10 repelling beads joined by 9 springs into a tree

Classical beads a to j move in three dimensions. Each of the springs ab, bc, bd, be, bf, bg, bh, bi, bj has the energy r²/2, and each of the 45 pairs of beads adds 1/r, r being their distance. Springs can cross. Enclose the lowest energy E₀.

Bounds are rounded outwards (lower ones down, upper ones up), the best c down, and energies in other dimensions up. Unless stated otherwise, gaps come from the printed bounds.

For any w > 0, 1/r ≥ m(w) − wr²/2 with m = (3/2)w^(1/3), and equality at w = 1/r³. Giving each pair a weight w leaves Σ m(w) plus a quadratic form in the positions, with the matrix Ω = L − L(w), where L is the springs' graph Laplacian and L(w) that of the weights. So Ω ⪰ 0 proves E₀ ≥ Σ m(w).

Equal weights. The degrees are 1, 9, 1, 1, 1, 1, 1, 1, 1, 1, and det(λ − L) = λ(λ − 1)⁸(λ − 10). Its lowest nonzero root, 1, must cover the eigenvalue 10w of L(w), so w = 0.1 and E₀ ≥ 31.33.

Paths. There are 9, 36 pairs at graph distances D = 1, 2. Try w = c/D³. By Cauchy–Schwarz a pair's r² is at most D times the sum of r² along a shortest path, so it loads each spring there by c/D², shared equally among such paths. The loads, divided by c, are
ab bc bd be bf bg bh bi bj: 1 + 8/4 = 3
Loads up to 1 keep Ω ⪰ 0, so c ≈ 0.3333. The unrounded c gives m ≈ 1.0400, 0.5200 and E₀ ≥ 28.08. Testing Ω directly allows c = 0.4705, for 31.49.

Free weights. E is convex in the Gram matrix of the beads, so its minimum in 9 dimensions is easy to find, and its unrounded distances give the best w, here rounded down.
pairs | D | r | w | m | r in 3D
ab bc bd be bf bg bh bi bj | 1 | 1.542 | 0.272 | 0.9719 | 1.57
ac ad ae af ag ah ai aj cd ce cf cg ch ci cj de df dg dh di dj ef eg eh ei ej fg fh fi fj gh gi gj hi hj ij | 2 | 2.313 | 0.0808 | 0.6485 | 1.78–2.93
Ω has the diagonal 0.082, 6.552, 0.082, 0.082, 0.082, 0.082, 0.082, 0.082, 0.082, 0.082, and exact elimination finds only the positive pivots 0.08, 0.06, 0.0007, 0.0007, 0.0007, 0.0006, 0.0006, 0.0005, 0.0004. So E₀ ≥ 32.09. Weights of 14 digits (<0.01 s) give 32.10, and with the best of 150 descents in 3D,
32.10 ≤ E₀ ≤ 33.24.

Relative to the upper bound, the gap is 5.7% with equal weights, 16% with paths, 5.3% with the best c and 3.4% with free weights. The relaxed optimum spans 8 dimensions (numerically), with Σx² = 2.68, 2.68, 2.68, 2.68, 2.68, 2.68, 2.68, 2.68 along its principal axes. The trial has Σx² = 7.43, 7.43, 7.29. Of the gap, from unrounded values, under 0.1% is the quadratic form Ω, and the tangents lose over 99.9%, led by the row of ac (99.8%). The best energies found in 1D (46.97) and in 2D (35.77) obey the same bound.